Lowest level of a polyomino of 17 squares with attractive walls

· · A · · ·
· B C · · ·
D E F G H ·
I J K L M N
O · P · · Q

In the union of these 17 unit squares, a particle has the energy ∫|∇ψ|² + ∮αψ², so that ∂ψ/∂n + αψ = 0 on the boundary. Here α = −1 on every wall. Bound the lowest eigenvalue λ, in the continuum. Where is the coarse lower bound's slack?

Bounds are rounded outwards (lower ones down, upper ones up). Gaps come from the printed bounds.

A constant ψ gives λ ≤ (−1×26)/17 = −26/17. Along a straight run of squares, the energy per unit probability is at least the lowest level of an interval with the same length and end coefficients.

direction | runs | length | α at the ends | level ≥
along x | A, O, P, Q | 1 | −1, −1 | −2.383
along x | BC | 2 | −1, −1 | −1.440
along x | DEFGH | 5 | −1, −1 | −1.026
along x | IJKLMN | 6 | −1, −1 | −1.010
along y | ACFKP | 5 | −1, −1 | −1.026
along y | BEJ, DIO | 3 | −1, −1 | −1.170
along y | GL, HM, NQ | 2 | −1, −1 | −1.440

No square's two runs are cheaper than Q's, so slicing gives λ ≥ −3.823.

From above, try a piecewise bilinear ψ with these corner values:

 ·  ·  0  0  ·  ·  ·
 ·  0  0  0  ·  ·  ·
 0  0  0  0  1  2  ·
 0  0  0  0  0  2 10
 0  0  0  0  1  5  8
 0  0  1  1  · 20 19

Summed over A to Q, ∫|∇ψ|² = (0 + 0 + 0 + 0 + 0 + 0 + 4 + 16 + 0 + 0 + 0 + 4 + 82 + 208 + 0 + 6 + 1036)/6 = 226 and ∫ψ² = (0 + 0 + 0 + 0 + 0 + 0 + 4 + 64 + 0 + 0 + 0 + 4 + 184 + 1504 + 0 + 12 + 6598)/36 = 465/2. The integral of ψ² is 2668/3 where α = −1. So λ ≤ −796/279 ≤ −2.853.

Hersch's method gives each shared edge its own number p, and adds p∫ψ² over that edge to the energy on one side and −p∫ψ² on the other, which changes nothing in total. Each square then separates into intervals with these Robin coefficients at their ends (α at walls), and λ is at least the lowest square's level. The table gives each interval's two coefficients and its ground state, with rounded constants and coordinates measured within the square, and adds up the exact levels, each rounded down.

square | x ends: ground state | y ends: ground state | level ≥
A | (−1, −1): cosh(1.54x − 0.77) | (1.08, −1): sinh(0.988y + 1.6) | −2.383 − 0.976 = −3.359
B | (−1, −0.84): cosh(1.47(1−x) − 0.65) | (0.52, −1): cosh(1.08y + 0.52) | −2.173 − 1.175 = −3.348
C | (0.84, −1): cosh(1.03x + 1.2) | (−0.84, −1.08): cosh(1.52y − 0.62) | −1.053 − 2.299 = −3.352
D | (−1, −0.27): cosh(1.27(1−x) − 0.22) | (−0.41, −1): cosh(1.32y − 0.32) | −1.623 − 1.735 = −3.358
E | (0.27, −1.26): cosh(1.37x + 0.20) | (−0.77, −0.52): cosh(1.21(1−y) − 0.46) | −1.887 − 1.466 = −3.353
F | (1.26, −1.87): cosh(1.89x + 0.81) | (−0.31, 0.84): sin(0.478(1−y) + 0.52) | −3.562 + 0.228 = −3.334
G | (1.87, −1.25): sinh(1.20x + 0.76) | (−0.59, −1): cosh(1.38y − 0.46) | −1.445 − 1.898 = −3.343
H | (1.25, −1): sinh(0.963x + 1.0) | (−1.03, −1): cosh(1.56(1−y) − 0.76) | −0.928 − 2.425 = −3.353
I | (−1, −0.64): cosh(1.40(1−x) − 0.50) | (−1.08, 0.41): cosh(1.18(1−y) + 0.36) | −1.949 − 1.400 = −3.349
J | (0.64, −1.45): cosh(1.51x + 0.45) | (−1, 0.77): cosh(1.04(1−y) + 0.95) | −2.276 − 1.078 = −3.354
K | (1.45, −1.38): sinh(1.38x + 1.8) | (−1.08, 0.31): cosh(1.20(1−y) + 0.26) | −1.892 − 1.445 = −3.337
L | (1.38, −1.48): cosh(1.49x + 1.7) | (−1, 0.59): cosh(1.07(1−y) + 0.62) | −2.208 − 1.146 = −3.354
M | (1.48, −1.53): cosh(1.53x + 2.0) | (−1, 1.03): sinh(0.995(1−y) + 2.0) | −2.349 − 0.991 = −3.340
N | (1.53, −1): sinh(0.926x + 0.70) | (−1.08, −1): cosh(1.58(1−y) − 0.75) | −0.857 − 2.499 = −3.356
O | (−1, −1): cosh(1.54x − 0.77) | (−1, 1.08): sinh(0.988(1−y) + 1.6) | −2.383 − 0.976 = −3.359
P | (−1, −1): cosh(1.54x − 0.77) | (−1, 1.08): sinh(0.988(1−y) + 1.6) | −2.383 − 0.976 = −3.359
Q | (−1, −1): cosh(1.54x − 0.77) | (−1, 1.08): sinh(0.988(1−y) + 1.6) | −2.383 − 0.976 = −3.359

Hence λ ≥ −3.359, set by A, O, P and Q. Subdividing tightens this. Each row below uses the optimal p on its grid for the lower bound, and Rayleigh–Ritz with piecewise biquadratic functions for the upper one. Graded parts grow as 1:3:5:… from both ends.

parts per side | numbers p | functions | lower | upper | gap/(−upper) | time
1 | 21 | 95 | −3.358 | −3.296 | 1.9% | 6 ms
2 equal | 110 | 325 | −3.329 | −3.305 | 0.73% | 10 ms
4 graded | 492 | 1193 | −3.3152 | −3.3085 | 0.20% | 40 ms
8 graded | 2072 | 4561 | −3.3109 | −3.3091 | 0.054% | 0.1 s
16 graded | 8496 | 17825 | −3.30968 | −3.30922 | 0.014% | 0.6 s

With undivided squares, the best p makes all 17 levels equal, and their Lagrange multipliers act as probabilities. On the best trial state the 17 inequalities have a total slack of −3.30922 − (−3.358) ≈ 0.049. The shares, uncertified, are:

square | multiplier | trial probability | slack
Q | 82.3% | 82.9% | 43.0%
N | 16.2% | 14.8% | 50.2%
M | 1.2% | 1.6% | 5.6%
H | 0.2% | 0.5% | 1.1%
the other 13 together | 0.1% | 0.2% | 0.1%